Bose–Hubbard model on the maple-leaf lattice at filling 2

Each site of the infinite maple-leaf lattice (the 3.3.3.3.6 tiling, whose bonds form disjoint hexagons, disjoint triangles and dimers) holds any number of bosons, n = b†b. A site has 2 hexagon bonds, 2 triangle bonds and 1 dimer bond.
H = −Σ_hexagon K_ij − Σ_triangle K_ij − ¼ Σ_dimer K_ij + Σ u_i, with K_ij = b_i†b_j + h.c. and u = 15n(n − 1).
Bound e, the lowest energy per site at mean density ⟨n⟩ = 2.

Bounds and percentage ranges are rounded outwards (lower ends down, upper ends up). Gaps and other percentages come from the printed numbers.

Anderson's bound writes H as a sum of overlapping cluster Hamiltonians h, each at least its lowest level. A chemical potential handles the density: replacing u by v = u − 34n shifts e by −68. Each h conserves N = Σ n, so small N can be diagonalized (levels at or near the minimum are rounded down, to certified floors). For the tail of large N, h is bounded by a sum of one-site floors, since ±K_ij ≤ n_i + n_j.
A hexagon bond has h = −K₁₂ + (4/17)(v₁ + v₂). On |2, 2⟩, |3, 1⟩, |4, 0⟩ (symmetrized) it is [−304/17, −2√3, 0; −2√3, −184/17, −2; 0, −2, 176/17]. For N = 0…4 the lowest levels are 0, −9, −16.527, −19.125, −19.3179. For whole n the floor is (60/17)n² − (213/17)n ≥ 5n − 356/17 on each end, so h ≥ 5N − 712/17, which is at least −16.8824 from N = 5 on.
A triangle bond has the same h as a hexagon bond.
A dimer bond has 1/4 times the h of a hexagon bond.
So e ≥ 68 − 19.3179 − 19.3179 + 1/2 × (−4.8295) ≥ 26.949.

Trial states bound e from above. The best Gutzwiller product of one-site states that was found has probabilities P(0), P(1), … ≈ <0.001, 0.083, 0.835, 0.081, 0.001, <0.001, … with |⟨b⟩| = 0.84. From its unrounded amplitudes, on-site energy 32.53 and hopping −3.0328 give e ≤ 29.498. Products of clusters of 2 sites, holding 1/6 of the hexagon bonds and 1/3 of the triangle bonds, give 29.413. Those of 3 sites, holding all the triangle bonds, give 29.296. Those of 4 sites, holding 1/3 of the hexagon bonds, 2/3 of the triangle bonds and 1/2 of the dimer bonds, give 29.296. A pair gas starts from n = 2 everywhere, with energy 30. Exciting a bond to (|3, 1⟩ + |1, 3⟩)/√2 costs Δ = 30, with matrix element τ = 2√3, 2√3 and ½√3 on hexagon, triangle and dimer bonds. Let ψ be the square root of a distribution that excites disjoint bonds with weight y² each, y = 0.11, 0.11 and 0.026. As ψ ≥ 0 and no off-diagonal element of H is positive, other hops can be dropped, and a bond that is excited with probability w adds at most w(Δ − 2τ/y). The monomer–dimer recursion gives w ≥ 0.011154, 0.011153 and 0.00061645. With 1, 1 and 1/2 bonds per site that adds at most −0.7470, so e ≤ 29.253.

In the table, a cluster's bonds first have equal weights within a class, each with its share of its ends. Then each u, n and bond gets its own weight. The chemical potential is optimized for every entry. Sectors up to the listed N are certified one by one, on symmetric states, which hold the lowest level by Perron–Frobenius. A star is all the bonds at one site. A star's rim is the bonds among its tips. An asterisk means that the tail's floor is reached, so a higher N could do better. Reweighting the stars with their rims stalled, so that entry repeats the equal weights' bound. Gaps from the reweighted bounds to 29.253 are relative to T = 1.43, the size of the retained hopping energy in the pair gas.
clusters | sites | N ≤ | states in the largest sector | e ≥ (equal) | e ≥ (reweighted) | gap | seconds
bonds | 2, 2, 2 | 24 | 13 | 26.949 | 26.949 | 161% | 0.3
triangles | 3, 3 | 9 | 55 | 27.673 | 27.806 | 101% | 0.4
two triangles on one bond | 4, 4 | 12 | 455 | 28.071 | 28.177 | 75% | 2
stars | 6 | 26 | 50064 | 28.450 | 28.571* | 48% | 90
stars with their rims | 6 | 21 | 65780 | 28.429 | 28.429 | 58% | 310

For the stars, leaving the weights of n or of u unoptimized gives 28.476 or 28.450. With all weights free, also making equivalent sites agree on every P(n) up to n = 5 gives 28.573. Thus 28.573 ≤ e ≤ 29.253, and the Gutzwiller bound is too high by 17% to 65% of T.

With the hopping scaled by s, using reweighted two triangles on one bond:
s | e ≥ | Gutzwiller e ≤ | its largest |⟨b⟩|
1/4 | 29.909 | 30.000 | 0
1/2 | 29.602 | 30.000 | 0
3/4 | 29.030 | 29.990 | 0.37
5/4 | 27.075 | 28.571 | 1.00
3/2 | 25.783 | 27.407 | 1.08
2 | 22.817 | 24.674 | 1.17
As e is concave in s, the true hopping energy at s = 1 is at least (22.817 − 29.253)/1 = −6.436 and at most (29.253 − 29.909)/0.75 < −0.874.